A sum of squares for the XY model on a tetrahedron

Each site has a spin ½ with Pauli matrices X, Y, Z, and a string is a product of these. Enclose the lowest eigenvalue E₀ of
  (a) H = 2X₁X₂ + 2X₁X₃ + 2X₁X₄ + 3X₂X₃ + 2X₂X₄ + 3X₃X₄ + Y₁Y₂ + Y₁Y₃ + Y₁Y₄ + 3Y₂Y₃ + 2Y₂Y₄ + 3Y₃Y₄
  (b) H = 2X₁X₂ + 2X₁X₃ + 2X₁X₄ + 2X₂X₃ + 2X₂X₄ + 2X₃X₄ + Y₁Y₂ + Y₁Y₃ + Y₁Y₄ + Y₂Y₃ + Y₂Y₄ + Y₃Y₄

Bounds are rounded outwards (lower ones down, upper ones up). Unless stated otherwise, percentages come from the rounded numbers as printed.

(a) Giving each term its own lowest eigenvalue, E₀ ≥ −25. The aim is to write the energy as a constant plus squares A†A, whose means cannot be negative. H is unchanged by the site permutation (2 4). Average the ground state over the group that this generates, and write ≃ between operators that then have equal means. Then H ≃ 4X₁X₂ + 2X₁X₃ + 6X₂X₃ + 2X₂X₄ + 2Y₁Y₂ + Y₁Y₃ + 6Y₂Y₃ + 2Y₂Y₄. In A†A, two strings with real coefficients leave a cross term only if they commute, and a relative factor i reverses that. Take
  A₁ = 4 + 2X₁X₃ + 2X₂X₃ + 4X₃X₄ + Y₂Y₃
    A₁² = 41 + 16X₁X₃ + 16X₂X₃ + 32X₃X₄ + 8Y₂Y₃ + 8X₁X₂ + 16X₁X₄ + 16X₂X₄ − 4Z₂Z₃ ≃ 41 + 16X₁X₃ + 48X₂X₃ + 8Y₂Y₃ + 24X₁X₂ + 16X₂X₄ − 4Z₂Z₃
  A₂ = 2X₁ + 6X₄ + iY₂Z₃ + 2iY₁Z₄ + 4iY₂Z₄ + 6iY₃Z₄
    A₂†A₂ = 97 + 24X₁X₄ − 8Z₁Z₄ + 24Y₁Y₄ + 48Y₂Y₄ + 72Y₃Y₄ + 4Y₁Y₂Z₃Z₄ + 8Z₃Z₄ + 16Y₁Y₂ + 24Y₁Y₃ + 48Y₂Y₃ ≃ 97 + 24X₁X₂ − 8Z₁Z₂ + 40Y₁Y₂ + 48Y₂Y₄ + 120Y₂Y₃ + 4Y₁Y₂Z₃Z₄ + 8Z₂Z₃ + 24Y₁Y₃
Let W = 3A₁² + A₂†A₂, and compare it with the energy term by term:
operator | coefficient in W | in 24H
X₁X₂ | 3·24 + 24 = 96 | 96
X₁X₃ | 3·16 = 48 | 48
X₂X₃ | 3·48 = 144 | 144
X₂X₄ | 3·16 = 48 | 48
Y₁Y₂ | 40 | 48
Y₁Y₃ | 24 | 24
Y₂Y₃ | 3·8 + 120 = 144 | 144
Y₂Y₄ | 48 | 48
Z₂Z₃ | 3·(−4) + 8 = −4 | 0
Z₁Z₂ | −8 | 0
Y₁Y₂Z₃Z₄ | 4 | 0
1 | 3·41 + 97 = 220 | 0
So 24H ≃ W − 220 + 8Y₁Y₂ + 4Z₂Z₃ + 8Z₁Z₂ − 4Y₁Y₂Z₃Z₄. As ⟨W⟩ ≥ 0 and no string's mean exceeds 1 in size, E₀ ≥ (−220 − 8 − 4 − 8 − 4)/24 = −61/6 ≥ −10.1667.

For an upper bound, take the state with X₁X₂ = Y₁Y₂ = X₃X₄ = Y₃Y₄ = −1. Only products of the fixed strings have nonzero means, so ⟨X₁X₃⟩ = ⟨X₁X₄⟩ = ⟨X₂X₃⟩ = ⟨X₂X₄⟩ = ⟨Y₁Y₃⟩ = ⟨Y₁Y₄⟩ = ⟨Y₂Y₃⟩ = ⟨Y₂Y₄⟩ = 0. This gives ⟨H⟩ = 2·(−1) + 3·(−1) − 1 + 3·(−1) = −9.

Hence −10.1667 ≤ E₀ ≤ −9, a gap of 13% of the trial energy's depth below the spectrum's mean (at 0). Numerically (uncertified) E₀ ≈ −9.7008, so the upper bound has 60% of the slack. Of the unrounded lower bound's slack in the ground state, in shares rounded to add up, the squares in turn hold 19%, 7%, and the leftover terms 74%.

(b) Term by term, E₀ ≥ −18. H is unchanged by the site permutations (1 2 3 4) and (1 2). Average the ground state over the group that these generate, and write ≃ between operators that then have equal means. Then H ≃ 12X₁X₂ + 6Y₁Y₂. Take
  A₁ = 1 + X₁X₃ + X₂X₃ + X₃X₄
    A₁² = 4 + 2X₁X₃ + 2X₂X₃ + 2X₃X₄ + 2X₁X₂ + 2X₁X₄ + 2X₂X₄ ≃ 4 + 12X₁X₂
  A₂ = 1 + Y₁Y₂ + Y₁Y₄ + Y₂Y₄
    A₂² = 4 + 4Y₁Y₂ + 4Y₁Y₄ + 4Y₂Y₄ ≃ 4 + 12Y₁Y₂
Let W = 2A₁² + A₂²:
operator | in W | in 2H
X₁X₂ | 2·12 = 24 | 24
Y₁Y₂ | 12 | 12
1 | 2·4 + 4 = 12 | 0
So 2H ≃ W − 12. As ⟨W⟩ ≥ 0, E₀ ≥ −6.

For an upper bound, take these blocks side by side (unnormalized, with Z = 1 on ↑):
  |↑↓⟩ − |↓↑⟩ on sites 1 and 3, with ⟨X₁⟩ = ⟨Y₁⟩ = ⟨X₃⟩ = ⟨Y₃⟩ = 0, ⟨X₁X₃⟩ = ⟨Y₁Y₃⟩ = −1
  |↑↓⟩ − |↓↑⟩ on sites 2 and 4, with ⟨X₂⟩ = ⟨Y₂⟩ = ⟨X₄⟩ = ⟨Y₄⟩ = 0, ⟨X₂X₄⟩ = ⟨Y₂Y₄⟩ = −1
A term's mean is the product of its parts' means in the blocks. This gives ⟨H⟩ = 2·(−1) + 2·(−1) − 1 − 1 = −6. The bounds meet, so E₀ = −6.